Delsarte–Yudin bounds for 15 pure states on ℂP⁴ with the Yukawa repulsion exp(−2.5r)/r

N = 15 pure states of a system with 5 levels act as classical particles. Unit vectors x and y have the distance r = √(1 − |⟨x,y⟩|²). The energy E sums exp(−2.5r)/r over all 105 pairs, and E₀ is its minimum.

Bounds are rounded outwards (lower ones down, upper ones up). Gaps come from the printed bounds.

Write exp(−2.5r)/r as f(t), with t = |⟨x,y⟩|². The zonal polynomials of ℂP⁴ are P₁ = (5t − 1)/4, P₂ = (21t² − 12t + 1)/10, P₃ = (84t³ − 84t² + 21t − 1)/20, P₄ = (330t⁴ − 480t³ + 216t² − 32t + 1)/35, … By the addition theorem, each structure factor S_k = 1 + (2/15) Σ_pairs P_k(t) is a sum of squares. For h = Σ c_k P_k,
E = 112.5 c₀ − 7.5 h(1) + Σ_pairs (f − h) + 7.5 Σ_(k≥1) c_k S_k,
so E₀ ≥ 112.5 c₀ − 7.5 h(1) if h ≤ f and c₁, c₂, … ≥ 0.

Where should h touch f? The uniform moments are ⟨t^j⟩ = 1/5, 1/15, … If S₁ to S_m vanished, a particle's 14 partners would have Σ t^j = 15⟨t^j⟩ − 1 = 2, 0, … up to j = m. Rule m, the Gauss or Radau quadrature for these sums, puts w partners at each root t of a polynomial. As f's derivatives are nonnegative, its Hermite interpolant there is an h ≤ f. Each has c_k ≥ 0, and proves E₀ ≥ 7.5 Σ w f. The last column is the rule's own 1 + Σ w P_(m+1)(t), which no real configuration can make negative. All entries are calculated from the unrounded t and w.
m | polynomial | t (w) | f(t) | lower bound | S_(m+1)
1 | 7t − 1 | 1/7 (14) | 0.1067 | 11.20640 | 0.60
At m = 2, the rule has a root outside (0, 1). Rule 1 has S₃ = 1.4, S₄ = 0.83, S₅ = 1.0, S₆ = 1.0, S₇ = 0.95, and nothing negative up to k = 12, so by duality those degrees add nothing.

The tangent at t = 0.14 is, to 7 decimals,
h = 0.1061403 + 0.2047771(t − 0.14)
= 0.0774715 + 0.2047771t
= 0.118427 + 0.1638217 P₁.
Here f − h = (t − 0.14)² f⁽²⁾(ξ)/2 ≥ 0, h(1) = 0.282249 and E₀ ≥ 11.2061.

The best of 1000 numerical descents has, numerically, 9 kinds of site, with t from 0.124 to 0.161. Its verified energy gives 11.20640 ≤ E₀ ≤ 11.20810. Random positions average 14.058, so the correlation energy (the amount that the upper bound saves) is 2.850. Relative to the correlation energy, the gap is 0.060% at degree 1.

Of the remaining gap of 0.00170, Σ (f − h) supplies 92.6% (all shares are uncertified, and from unrounded values). Here the trial's pairs are assigned to the relaxed optimum's nearest shell in t:
r | partners, relaxed | partners, trial | share of gap
0.926 | 14.0 | 14 | 92.6%
The S_k supply 7.4%. Forbidding P_k at degree 1 adds the last column to the relative gap. A 0 means zero within the solvers' tolerance.
k | c_k | relaxed S_k | trial S_k | share of gap | loss
1 | 0.165 | 0 | 0.00010 | 7.4% | 91%

No slack term can exceed the gap, so a ground state has every r in [0.88, 0.97] (by interval bounds on the last f − h; the trial's least is 0.916) and S₁ ≤ 0.00170/(7.5c₁) ≤ 0.0014.